Raising a lower bound with T1 and T2 operators, a few at a time: one C=C bond and one lone pair of acrylamide with its H6–C1–C2–C3 dihedral at 0°

Acrylamide (C₃H₅NO, SMILES C=CC(N)=O, with its heavy atoms numbered from the left), with its H6–C1–C2–C3 dihedral at 0°. Bond lengths in Å: C1–C2 1.32. We keep 6 electrons in 5 atom-centred combinations of RHF/6-31G orbitals, and freeze the other 32. They are 1 = sp(C1→C2), 2 = sp(C2→C1), 3 = p(N), 4 = p(C1), 5 = p(C2).

Let a_p and b_p remove an up and a down electron from orbital p, and E_pq = a_p†a_q + b_p†b_q. Then H = Σ h_pq E_pq + ½ Σ (pq|rs) (E_pq E_rs − δ_qr E_ps) is defined by these rounded integrals, with h_pq = h_qp and (pq|rs) = (qp|rs) = (rs|pq). Any others are set to zero. That can drop small repulsion integrals, apart from their mean field, which we add to h. With that and the rounding, this H is only a model of the active space. Energies are in millihartree.
h11 = −2251, h22 = −2388, h33 = −1804, h44 = −1952, h55 = −2160, h12 = −661, h34 = −3, h35 = −16, h45 = −118
(11|11) = 836, (11|22) = 553, (11|33) = 161, (11|44) = 616, (11|55) = 401, (22|22) = 851, (22|33) = 204, (22|44) = 405, (22|55) = 619, (33|33) = 601, (33|44) = 149, (33|55) = 220, (44|44) = 601, (44|55) = 328, (55|55) = 604
(12|12) = 15, (14|14) = 74, (15|15) = 3, (24|24) = 3, (25|25) = 73, (45|45) = 6
(11|12) = 25, (11|34) = −2, (11|35) = −6, (11|45) = −12, (22|12) = 23, (22|35) = −11, (22|45) = −13, (33|12) = −2, (33|34) = 2, (33|35) = −4, (44|12) = 3, (44|34) = −2, (44|35) = −4, (44|45) = −16, (55|12) = 2, (55|34) = 2, (55|35) = −7, (55|45) = −15
(12|45) = 6, (14|15) = 6, (14|24) = 5, (14|25) = 23, (15|24) = 3, (15|25) = 4, (23|25) = −4, (24|25) = 5

E₀ is the lowest energy of this finite-basis H for 6 electrons with total spin 0. ⟨H⟩ is linear in the moments γ_pq = ⟨E_pq⟩ and Γ(pq|rs) = ⟨E_pq E_rs⟩ − δ_qr γ_ps, the spin-free one- and two-electron reduced density matrices (RDMs). As H is real, we can take the state to be real, with γ_pq = γ_qp and Γ(pq|rs) = Γ(rs|pq) = Γ(qp|sr). Minimizing ⟨H⟩ over all values of the moments that meet a chosen set of necessary conditions is a semidefinite program, and gives a lower bound (the variational 2-RDM method, or bootstrap).

Our operators are the excitations E_pq, the triplet excitations M_pq = √6 b_p†a_q, the singlet pairs S_pq = b_q a_p + b_p a_q, the triplet pairs T_pq = √6 a_q a_p, the hole pairs S† and T†, and c_p = √2 a_p and c†. The square roots only clear fractions. Averaging a state over all directions of its spin leaves γ and Γ unchanged, so we always do so, for trial states too. Then γ and Γ determine the averages of our operators' products, through ⟨a_p†a_q⟩ = γ_pq/2, ⟨a_p†b_r†b_s a_q⟩ = [2Γ(pq|rs) + Γ(ps|rq)]/6 and ⟨a_p†a_r†a_s a_q⟩ = [Γ(pq|rs) − Γ(ps|rq)]/6, and the same with a and b exchanged.

The N-representability conditions that we impose are:
- Sum rules, two for the number of electrons and one for the total spin: Σ γ_pp = 6, Σ_r Γ(pq|rr) = 5γ_pq and Σ_r Γ(pr|rq) = −γ_pq.
- The square O†O has ⟨O†O⟩ ≥ 0 for every real combination O of the operators in a chosen basis, so that their moment matrix ⟨A†B⟩ is positive semidefinite. It has a block for each type of operator, and the constant 1 counts as type E. Complete blocks give the P (S, T), Q (S†, T†) and G (E, M) conditions.

For a cubic operator O, the three-body terms cancel in the anticommutator {O†, O} = O†O + OO†, which we take as its square. So ⟨{O†, O}⟩ ≥ 0 is one more condition on the same moments (Erdahl). Cubic operators in the basis get blocks of their own, with entries ⟨{A†, B}⟩. The blocks Ec and Ma hold the products E_pq c_r (spin 1/2) and M_pq a_r (spin 3/2), and if complete they give the T2 condition. Sc and Ta hold S_pq c_r (spin 1/2) and T_pq a_r (spin 3/2), and give T1. Not all are independent, as S_pq c_r + S_qr c_p + S_rp c_q = 0.

This H is small enough to diagonalize, so we do that first. To make a trial state, we take the main kets of the exact lowest state, and optimize and round their amplitudes. This trial state, which we don't normalize, gives an upper bound. In its kets, pq creates the singlet pair a_p†b_q† + a_q†b_p†, and pp creates a_p†b_p†.
ψ = 500|12 33 45⟩ + 441|22 33 45⟩ + 419|11 33 45⟩ + 403|11 33 55⟩ + 374|12 33 55⟩ + 332|22 33 44⟩ + 294|12 33 44⟩ + 278|22 33 55⟩ + 209|11 33 44⟩ − 42|12 34 55⟩ − 36|11 34 55⟩ + 36|14 25 33⟩ − 35|22 34 55⟩ + 26|22 35 44⟩ + 24|12 35 44⟩ − 19|11 22 33⟩ − 19|33 44 55⟩ + 17|11 35 44⟩ − 3|14 23 55⟩
Its energy is U ≈ −8807.958, and its correlation energy, counted from the determinant of its most occupied natural orbitals, is 49. The orbitals hold 0.99, 1.01, 1.99, 0.93 and 1.08 electrons. By the gap we mean U minus the lower bound, and by a gain or loss a rise or fall of the lower bound. We also use E₀ to judge our progress and decide when to stop.

We start with every linear and quadratic operator in the basis. The bound is then −8808.986.

At each step we look for single operators or small groups that would rule out the current minimizer, and shortlist them, mainly by cheap estimates that use ψ. We try each candidate by solving again, and keep the one that raises the bound most per operator. Those that we show or work through are picked afterwards: the winner, and a sample that favours large gains and violations. Choices are made before rounding, and ties or very near ties are broken arbitrarily. Gains, losses and computed bounds follow from the rounded gaps, so a very small gain or loss shows as zero. Moments, matrix entries, weights and other diagnostics are each rounded from unrounded values, so they can disagree in the last digits, or show as zero when small. Numbers are computed in floating point unless they are called proved. Proved bounds are rounded outwards, and the windows between them come from the printed numbers, as do percentages. By the minimizer we mean the optimal moments, taken near their analytic centre if they aren't unique.

The dual solution is a certificate: it writes ⟨H⟩ as the bound plus nonnegative terms, such as weighted squares. A term's slack is its value in ψ, so the slacks add up to the gap and show where the bound, or ψ, falls short. In a tight certificate, an operator's square can therefore have a large weight only if the operator nearly annihilates ψ. A certificate's split into squares isn't unique, so squares that we quote in different places can come from different splits.

Step 1. The gap is 1.028. We try 22 candidates, and show 5.
Slack in each block or other part of the certificate, leaving out any that rounds to zero: E 0.83, M 0.04, S 0.01, S† 0.02, T† 0.13.
Terms with most slack, taking at most one from each block: the square of E44 − 0.95 E22 − 0.88 E55 + 0.59 E54 + … with weight 90 has 0.36; the square of T12† + 0.96 T45† + 0.1 T34† + 0.05 T35† with weight 95 has 0.13.
Gains from some candidates: M51a2 and M54a5 → 0.029; S11c2 and S15c4 → 0.027; S11c2 and S44c2 → 0.027; S35c2, S45c2, S55c1 and S55c2 → 0.125; S44c2, S45c2, S55c1 and S55c2 → 0.010.
A larger group can help where its members can't. So when progress is slow, we may also add many of a block's operators at once, and repeatedly drop those that the certificate needs least. Of the groups along the way that are small enough for one step (never over 14) and keep over 15% of the gain that the pruning starts with, we take the one that gains most per operator. Blocks that are hardly violated or lack fewer than four operators are left out. A dash means that the operators added gain too little to be worth pruning, or that pruning left no such group. In block Ec the pruning starts from only 64 of the missing operators.
block | lowest eigenvalue if complete | missing operators | gain from all | group left by pruning | its gain | per operator
Ec | −0.0087 | 125 | 1.014 | E21c1, E21c2, E22c2, E33c1, E33c2, E41c4, E44c2, E45c1, E51c4, E52c4, E54c1, E55c1, E55c2 | 0.167 | 0.013
Ma | −0.010 | 50 | 0.772 | M11a2, M41a4, M41a5, M42a3, M51a4, M52a4, M52a5 | 0.304 | 0.043
Sc | −0.012 | 50 | 0.772 | S11c2, S15c4, S22c1, S24c5, S44c1, S44c2, S55c1, S55c2 | 0.466 | 0.058
We keep S11c2, S15c4, S22c1, S24c5, S44c1, S44c2, S55c1 and S55c2.

If a square averages to −v at the minimizer, forcing it up to zero should raise the bound by about kv²/2, where k is its stiffness. A new operator often gains more than that, since it allows other squares too. One extra solve gives the stiffness of every square: 1/k = gᵀ(∇²Φ)⁻¹g, where g is the gradient of that average with respect to the independent moments, and Φ = −μ Σ log det is the interior-point solver's barrier, summed over the blocks and scalar inequalities, at the central path's point with μ = gap/200.

Step 2. The gap is 0.562. We try 24 candidates, and show 10.
Slack by part: E 0.30, M 0.08, S 0.03, S† 0.02, T† 0.07, Sc 0.06.
Terms with most slack: the square of E11 − 0.87 E22 + 0.8 E21 − 0.79 E12 + … with weight 195 has 0.19; the square of T12† + 0.93 T45† + 0.23 T34† − 0.22 T35† with weight 51 has 0.07.
The minimizer has Γ(45|45) = 0.3092 (0.3126 in ψ; coefficient 6 in ⟨H⟩, counting every term with this moment) and Γ(55|55) = 0.416 (0.419 in ψ). For A = S25c4, B = S55c1, C = S44c1 and D = S24c3,
⟨{A†, A}⟩ = 4 − 2γ22 − 2γ44 − 2γ55 + Γ(22|44) + 2Γ(22|55) + 2Γ(25|52) + Γ(44|55) = 0.5875
⟨{A†, B}⟩ = 2Γ(14|52) = −0.9505, ⟨{B†, B}⟩ = 8 − 4γ11 − 8γ55 + 4Γ(11|55) + 4Γ(55|55) = 1.5783
⟨{A†, C}⟩ = −2Γ(12|45) − 2Γ(15|42) = −0.7806, ⟨{B†, C}⟩ = 4Γ(45|45) = 1.2368, ⟨{C†, C}⟩ = 8 − 4γ11 − 8γ44 + 4Γ(11|44) + 4Γ(44|44) = 1.089
⟨{A†, D}⟩ = γ35 − Γ(22|35) − Γ(23|52) + Γ(34|45) = −0.1003, ⟨{B†, D}⟩ = 0, ⟨{C†, D}⟩ = 2Γ(13|42) = 0.074, ⟨{D†, D}⟩ = 4 − 2γ22 − 2γ33 − 2γ44 + Γ(22|33) + 2Γ(22|44) + 2Γ(24|42) + Γ(33|44) = 1.08
So O = A + 0.4B + 0.25C + 0.08D has ⟨{O†, O}⟩ = −0.0014, against 0.0010 in ψ.
Adding S24c3 and S25c4 would give the enlarged matrix the lowest eigenvalue −0.0032, whose eigenvector's square has stiffness 16000, which suggests a gain of 0.082. They gain 0.148, and separately they gain 0.024 and 0.061.
Other candidates:
add | lowest eigenvector of the enlarged matrix | eigenvalue −v | eigenvector's square in ψ | k | kv²/2 | gain
S13c5 | 0.6 S15c4 + 0.5 S44c2 − 0.5 S11c2 − 0.03 S13c5 + … | −0.00023 | 0.00033 | 180000 | 0.005 | 0.010
S14c3 | 0.6 S22c1 + 0.5 S15c4 + 0.4 S44c2 + 0.03 S14c3 + … | −0.00047 | 0.00029 | 230000 | 0.025 | 0.026
S14c5, S25c4 | 0.6 S25c4 + 0.5 S14c5 − 0.4 S15c4 − 0.3 S24c5 + … | −0.0031 | 0.00019 | 35000 | 0.17 | 0.225
S23c4 | 0.7 S15c4 + 0.6 S44c2 − 0.4 S11c2 − 0.05 S23c4 + … | −0.00051 | 0.00018 | 130000 | 0.017 | 0.023
S25c3 | 0.6 S22c1 + 0.5 S15c4 + 0.4 S44c2 + 0.024 S25c3 + … | −0.00045 | 0.00027 | 270000 | 0.027 | 0.027
S25c4 | 0.6 S15c4 − 0.5 S25c4 + 0.5 S44c2 + 0.3 S24c5 + … | −0.0019 | 0.00064 | 20000 | 0.036 | 0.061
S34c2 | 0.9 S22c1 + 0.3 S55c1 + 0.2 S15c4 − 0.03 S34c2 + … | −0.00044 | 0.00040 | 120000 | 0.012 | 0.015
S45c1 | 0.5 S44c2 + 0.5 S11c2 − 0.4 S45c1 + 0.4 S22c1 + … | −0.00050 | 0.00040 | 47000 | 0.006 | 0.020
S45c2 | 0.6 S24c5 + 0.5 S15c4 + 0.4 S44c2 + 0.4 S45c2 + … | −0.0012 | 0.00028 | 52000 | 0.037 | 0.061
We keep S14c5 and S25c4. To see why S25c4 and S24c5 go together, note that S25c4|12 33 45⟩ = S24c5|12 33 45⟩ and S25c4|14 25 33⟩ = −2 S24c5|12 33 45⟩. In ψ, |12 33 45⟩ and |14 25 33⟩ have amplitudes 500 and 36, so they cancel in S25c4 − 0.86 S24c5. Its square averages to 0.025 in ψ, against 0.59 for S25c4 alone. The new certificate has S25c4 in the square of S14c5 + 0.93 S25c4 − 0.69 S15c4 − 0.61 S24c5 + …, with weight 36, and its cross terms with S25c4 supply 41 of the coefficient 73 of Γ(25|52) in ⟨H⟩.

Step 3. The gap is 0.337. We try 21 candidates, and show 10.
add | eigenvector | −v | in ψ | k | kv²/2 | gain
S13c4 | 0.5 S15c4 − 0.4 S11c2 + 0.4 S44c2 − 0.1 S13c4 + … | −0.00067 | 0.00033 | 18000 | 0.004 | 0.011
S13c5 | 0.5 S22c1 − 0.5 S25c4 + 0.4 S11c2 + 0.07 S13c5 + … | −0.00034 | 0.00047 | 28000 | 0.002 | 0.005
S14c3 | 0.6 S14c5 − 0.6 S11c2 − 0.4 S22c1 − 0.06 S14c3 + … | −0.00029 | 0.00012 | 100000 | 0.004 | 0.011
S23c4 | 0.5 S15c4 + 0.5 S25c4 + 0.4 S44c2 − 0.1 S23c4 + … | −0.0010 | 0.00027 | 16000 | 0.008 | 0.009
S24c3, S33c2, S35c1 | 0.6 S24c5 + 0.5 S55c1 + 0.4 S22c1 − 0.3 S15c4 + … | −0.0012 | 0.00015 | 16000 | 0.012 | 0.041
S24c3, S35c1 | 0.5 S24c5 + 0.5 S55c1 + 0.4 S22c1 + 0.3 S11c2 + … | −0.0010 | 0.00028 | 15000 | 0.008 | 0.032
S25c3 | 0.6 S25c4 + 0.5 S11c2 − 0.3 S15c4 + 0.04 S25c3 + … | −0.00015 | 0.00011 | 190000 | 0.002 | 0.006
S34c1 | 0.6 S11c2 + 0.5 S22c1 − 0.4 S44c2 − 0.05 S34c1 + … | −0.00046 | 0.00020 | 30000 | 0.003 | 0.011
S34c2 | 0.5 S44c2 − 0.5 S22c1 + 0.4 S15c4 + 0.05 S34c2 + … | −0.00054 | 0.00022 | 29000 | 0.004 | 0.017
S35c1 | 0.5 S22c1 + 0.4 S55c1 + 0.4 S11c2 − 0.07 S35c1 + … | −0.00068 | 0.00019 | 18000 | 0.004 | 0.016
We keep S34c2, which takes three electrons from sp(C2→C1), p(N) and p(C1).

Step 4. The gap is 0.320. We try 22 candidates, and show 8.
Terms with most slack: the square of E11 + 0.71 E21 − 0.7 E12 − 0.63 E22 + … with weight 264 has 0.16.
The minimizer has Γ(24|42) = −0.4570 (−0.4538 in ψ; coefficient 3 in ⟨H⟩). For A = S14c2, B = S24c1 and C = S22c5,
⟨{A†, A}⟩ = 4 − 2γ11 − 2γ22 − 2γ44 + Γ(11|22) + 2Γ(11|44) + 2Γ(14|41) + Γ(22|44) = 0.4746
⟨{A†, B}⟩ = −2 + γ11 + γ22 + γ44 − Γ(11|44) + Γ(12|21) − Γ(14|41) − Γ(22|44) − Γ(24|42) = 0.54586, ⟨{B†, B}⟩ = 4 − 2γ11 − 2γ22 − 2γ44 + Γ(11|22) + Γ(11|44) + 2Γ(22|44) + 2Γ(24|42) = 0.6319
⟨{A†, C}⟩ = −2Γ(12|45) − 2Γ(15|42) = −0.7828, ⟨{B†, C}⟩ = 2Γ(15|42) = −0.8604, ⟨{C†, C}⟩ = 8 − 8γ22 − 4γ55 + 4Γ(22|22) + 4Γ(22|55) = 1.551
So O = A − 0.7B + 0.11C has ⟨{O†, O}⟩ = −0.00092, against 0.00060 in ψ.
Adding S14c2, S22c5 and S24c1 would give eigenvalue −0.00068 and stiffness 34000, so we expect 0.008. They gain 0.007, though none of them helps alone.
Other candidates:
add | eigenvector | −v | in ψ | k | kv²/2 | gain
M11a5, M21a4, M22a5 | 0.7 M11a5 + 0.7 M22a5 + 0.06 M21a4 | −0.00015 | 0.00022 | 250000 | 0.003 | 0.003
M21a5, M22a4, M51a2 | M51a2 − 0.09 M22a4 + 0.07 M21a5 | −0.00026 | 0.00017 | 75000 | 0.003 | 0.002
S14c3 | 0.6 S14c5 − 0.6 S15c4 − 0.3 S25c4 − 0.2 S14c3 + … | −0.00084 | 0.00025 | 41000 | 0.014 | 0.034
S23c4 | 0.6 S25c4 − 0.5 S14c5 − 0.4 S24c5 − 0.1 S23c4 + … | −0.00078 | 0.00029 | 32000 | 0.010 | 0.020
S25c3 | 0.6 S25c4 − 0.5 S22c1 + 0.4 S11c2 + 0.021 S25c3 + … | −0.000049 | 0.000071 | 440000 | 0.001 | 0.001
S35c1 | 0.6 S55c1 + 0.5 S24c5 − 0.3 S22c1 − 0.08 S35c1 + … | −0.00024 | 0.00014 | 110000 | 0.003 | 0.006
S35c2 | 0.6 S22c1 − 0.5 S25c4 − 0.4 S55c1 + 0.05 S35c2 + … | −0.00011 | 0.00012 | 150000 | 0.001 | 0.002
We keep S14c3, which takes three electrons from sp(C1→C2), p(N) and p(C1).

Step 5. The gap is 0.286. We try 25 candidates, and show 7.
Gains from some candidates: M12a5, M22a4 and M51a2 → 0.000; S13c4 → 0.004; S23c4 → 0.003; S24c3 → 0.003; S25c3 → 0.001; S34c1 → 0.004; S35c1 → 0.001.
We again add many operators at once and prune them. In block Ec the pruning starts from only 64 of the missing operators.
block | lowest eigenvalue if complete | missing operators | gain from all | group left by pruning | its gain | per operator
Ec | −0.0017 | 125 | 0.272 | – | – | –
Ma | −0.00037 | 50 | 0.030 | M11a2, M21a2, M32a4, M42a3, M42a5, M51a4, M52a4 | 0.008 | 0.0011
Sc | −0.00043 | 38 | 0.030 | S11c3, S11c5, S12c3, S14c2, S15c2, S22c4, S22c5, S24c1, S24c3, S25c1 | 0.017 | 0.0017
We keep S13c4, which takes three electrons from sp(C1→C2), p(N) and p(C1).

Step 6. The gap is 0.282. We try 20 candidates, and show 8.
Slack by part: E 0.166, M 0.007, S 0.051, S† 0.038, T† 0.001, Sc 0.019.
add | eigenvector | −v | in ψ | k | kv²/2 | gain
S13c5 | 0.5 S25c4 − 0.5 S15c4 − 0.4 S22c1 − 0.023 S13c5 + … | −0.000042 | 0.000065 | 620000 | 0.001 | 0.002
S15c3 | 0.6 S15c4 − 0.5 S14c5 − 0.4 S25c4 − 0.022 S15c3 + … | −0.000041 | 0.000043 | 930000 | 0.001 | 0.002
S23c4 | 0.8 S25c4 − 0.4 S24c5 − 0.3 S22c1 − 0.1 S23c4 + … | −0.00012 | 0.000051 | 350000 | 0.003 | 0.004
S23c4, S33c1, S35c1 | 0.7 S24c5 + 0.5 S55c1 + 0.3 S14c5 − 0.3 S25c4 + … | −0.00026 | 0.000058 | 110000 | 0.004 | 0.010
S23c4, S35c1 | 0.6 S24c5 − 0.5 S25c4 + 0.4 S55c1 − 0.3 S44c1 + … | −0.00020 | 0.00010 | 180000 | 0.004 | 0.007
S24c3 | 0.8 S25c4 − 0.4 S24c5 − 0.3 S22c1 + 0.1 S24c3 + … | −0.00011 | 0.000049 | 350000 | 0.002 | 0.004
S33c1 | 0.6 S44c2 + 0.6 S15c4 − 0.4 S22c1 + 0.002 S33c1 + … | −0.000010 | 0.000035 | 2400000 | <0.001 | 0.001
S35c2 | 0.5 S15c4 − 0.5 S14c5 − 0.4 S24c5 + 0.08 S35c2 + … | −0.000084 | 0.00016 | 230000 | 0.001 | 0.001
We keep S23c4, which takes three electrons from sp(C2→C1), p(N) and p(C1). The new certificate has S23c4 in the square of S14c5 + 0.88 S44c2 − 0.83 S25c4 + 0.3 S24c5 + 0.11 S23c4 + …, with weight 32, and its cross terms with S23c4 supply −14 of the coefficient −22 of Γ(22|35) in ⟨H⟩.

With 14 operators added, the bound is −8808.236 and the gap is 0.278. We stop here, after trying two more steps and undoing them, because they gain little per operator. The first one's best candidate, S15c3, would gain only 0.003. Adding many operators at once and pruning them gives no better small group.

To judge what completing one block would gain, we can add up kv²/2 over the negative eigenvectors that it would have at the last minimizer:
block | lowest eigenvalue | Σ kv²/2 | gain
Ec | −0.0018 | 0.10 | 0.264
Ma | −0.00032 | 0.007 | 0.022
Sc | −0.00034 | 0.006 | 0.022
Ta | 0 | 0 | 0.000
Completing every cubic block would leave a gap of 0.014.

To see which of the first 5 choices still matter, we take each out of the final basis in turn:
operators | gain when added | loss if removed now
S11c2, S15c4, S22c1, S24c5, S44c1, S44c2, S55c1, S55c2 | 0.466 | 0.750
S14c5, S25c4 | 0.225 | 0.237
S34c2 | 0.017 | 0.011
S14c3 | 0.034 | 0.018
S13c4 | 0.004 | 0.005

The sum-of-squares certificate for the conditions that we chose, rounded to rational numbers and verified in exact arithmetic, proves E₀ ≥ −8808.237. These are some of its main squares:
weight | operator | slack
178 | E22 − 0.98 E11 − 0.86 E21 + 0.85 E12 + … | 0.162
77 | S12† + 0.57 S22† + 0.56 S11† + 0.48 S45† + … | 0.006
117 | S11c2 − 0.21 S15c4 + 0.15 S25c4 + 0.1 S22c1 + … | 0.003
107 | S14c5 − 0.28 S25c4 + 0.26 S44c2 + 0.25 S55c2 + … | 0.006
62 | S15c4 + 0.87 S44c2 + 0.31 S24c5 + 0.29 S55c1 + … | 0.005
28 | S22c1 − 0.58 S25c4 − 0.28 S44c1 + 0.1 S24c5 + … | 0.001
Note that (S14c5)†|12 33 45⟩ = −0.5 (S44c2)†|11 33 55⟩ and (S14c5)†|14 25 33⟩ = (S44c2)†|11 33 55⟩. In ψ, |12 33 45⟩, |14 25 33⟩ and |11 33 55⟩ have amplitudes 500, 36 and 403, so they cancel in the adjoint of S14c5 + 0.53 S44c2. Its square averages to 0.020 in ψ, against 0.59 for S14c5 alone.
Note that (S15c4)†|12 33 45⟩ = −0.5 (S44c2)†|11 33 55⟩ and (S15c4)†|14 25 33⟩ = −0.5 (S44c2)†|11 33 55⟩. In ψ, |12 33 45⟩, |14 25 33⟩ and |11 33 55⟩ have amplitudes 500, 36 and 403, so they cancel in the adjoint of S15c4 + 0.67 S44c2. Its square averages to 0.015 in ψ, against 0.75 for S15c4 alone.
Note that (S25c4)†|11 33 45⟩ = −0.5 (S44c1)†|12 33 55⟩. These kets have amplitudes 419 and 374 in ψ, so they cancel in the adjoint of S25c4 + 0.56 S44c1. Its square averages to 0.056 in ψ, against 0.59 for S25c4 alone.

With the trial state, we have proved −8808.237 ≤ E₀ ≤ −8807.958, a window of 0.279, or 0.57% of ψ's correlation energy. Our earlier diagonalization gave E₀ ≈ −8807.969, so the lower bound is off by 0.268 and the upper by 0.011.